Four spin-polarized electrons on Haldane's sphere at 2l = 7 with Coulomb repulsion

N = 4 spin-polarized electrons share the 8 orbitals of one Landau level on a sphere, a finite shell with l = 7/2. That is one flux quantum above the value 2l = (3/2) N of the conjugate Laughlin ν = 2/3 state. With n_m the number of pairs of angular momentum 2l − m (m odd), and Haldane's pseudopotentials V_m as coefficients,
H = 0.5178 n₁ + 0.3491 n₃ + 0.3005 n₅ + 0.2851 n₇.
These are the rounded values for 1/r (in units of e²/εℓ) in the n = 0 Landau level, with r the chord in magnetic lengths ℓ and radius √(7/2). There is no neutralizing background. Bound the ground-state energy E.

Bounds are rounded outwards (lower ones down, upper ones up), and the certificate's constant down. Gaps come from the printed numbers.

The 4 numbers n_m ≥ 0 sum to 6. Spread evenly over the pair states they give 2.49876, the mean energy of all 70 states. The occupations 10001110 of the L_z orbitals give E ≤ 2.33045. An unrestricted determinant (60 ms) gives E ≤ 2.31307. The best vector in 8 occupation states (9 ms) gives E ≤ 2.24538. Gaps to the best upper bound are given as shares of the 0.25338 gained below that mean.

Minimizing ⟨H⟩ over mean n_m, under conditions that every state obeys, bounds E from below. The rank-k density multipole has the square G_k = 4 + 2 Σ R_k(m) n_m ≥ 0, where the 6j symbol in R_k(m) = 8(−1)^m{7/2 7/2 7−m; 7/2 7/2 k} makes it a polynomial in x = (7 − m)(8 − m)/31.5 − 1: R₁ = x, R₂ = (63 x² + 2 x − 21)/40.
With G₁ alone, the minimum 2.14060 has n₁ = 3/11 and n₃ = 63/11, where R₁ ≈ 0.333, −0.365 and G₁ = 0. Dually, with rounded multipliers, every V_m ≥ 0.4372 + 0.2415 R₁, and Σ R_k n_m ≥ −2, so E ≥ 6·0.4372 − 2·0.2415 ≥ 2.14020.
With G₁, …, G₅ alone, the minimum 2.16998 has n₁ = 13/22, n₃ = 54/11 and n₅ = 0.5, where R₅ ≈ −0.124, −0.446, 0.524 and G₁ = G₅ = 0. Dually, again with rounded multipliers, every V_m ≥ 0.4511 + 0.2185 R₁ + 0.0500 R₅, so E ≥ 6·0.4511 − 2·0.2685 ≥ 2.16960.
Each row gives the bound, and the multipole that its minimum violates most, both from unrounded n_m.
conditions | E ≥ | gap | worst multipole | time
G_k, k ≤ 1 | 2.14060 | 41% | G₅ = −1.2 | <1 ms
G_k, k ≤ 2 | 2.14060 | 41% | G₅ = −1.2 | <1 ms
G_k, k ≤ 3 | 2.14060 | 41% | G₅ = −1.2 | <1 ms
G_k, k ≤ 4 | 2.14060 | 41% | G₅ = −1.2 | <1 ms
G_k, k ≤ 5 | 2.16998 | 30% | all ≥ 0 | <1 ms
Onsager's choice, subtracting the potential's own multipole expansion, gives 1.55408 (gap 273%).

A rounded certificate for the full linear program subtracts
0.109 G₁ + 0.025 G₅
from H, leaving the constant −0.536000 and pair energies ≥ 0.450785. So E ≥ 6·0.450785 − 0.536000 ≥ 2.16871. The best trial state's excess of 0.07667 over that sits, by unrounded values, in G₁ (54%) and G₅ (44%), with the other 2% in smaller terms. The unrounded certificate, which isn't printed, proves the stronger 2.16998.

For cubic O, O†O + OO† has no three-body part, so it constrains the n_m too. Its positivity for O = a†a†a† (T1: 6 blocks up to 1×1, 10 ms) gives 2.23883 (gap 2.6%). Adding O = a†a†a (T2: 10 blocks up to 4×4, 30 ms) gives 2.24468 (gap 0.28%). In all, 2.24468 ≤ E ≤ 2.24538, with the lower bound from the run with T2, whose own certificate isn't printed.

The mean n_m at each optimum, and the structure factor from all the unrounded n_m (uncertified):
m | x | spread evenly | linear program | + T1, T2 | best trial
1 | 0.33 | 2.79 | 0.59 | 1.18 | 1.18
3 | −0.37 | 1.93 | 4.91 | 3.83 | 3.82
5 | −0.81 | 1.07 | 0.50 | 0.99 | 1.00
7 | −1.00 | 0.21 | 0 | 0.00 | 0
G_k/4 for k = 1, …, 7, linear program: 0, 0.20, 1.91, 1.09, 0, 0.09, 0.71.
+ T1, T2: 0.09, 0.40, 1.51, 0.85, 0.33, 0.18, 0.63.
Best trial: 0.10, 0.40, 1.51, 0.85, 0.34, 0.18, 0.63.

Adding ⟨H⟩ ≤ 2.2454 and extremizing each quantity proves that every ground state has 1.17 ≤ ⟨n₁⟩ ≤ 1.19, 3.81 ≤ ⟨n₃⟩ ≤ 3.84, 5.99 ≤ ⟨G₃⟩ ≤ 6.05 and G₁ ≤ 0.389. As L(L + 1) = 15.75 G₁, its angular momentum is L ≤ 2, out of a possible 8.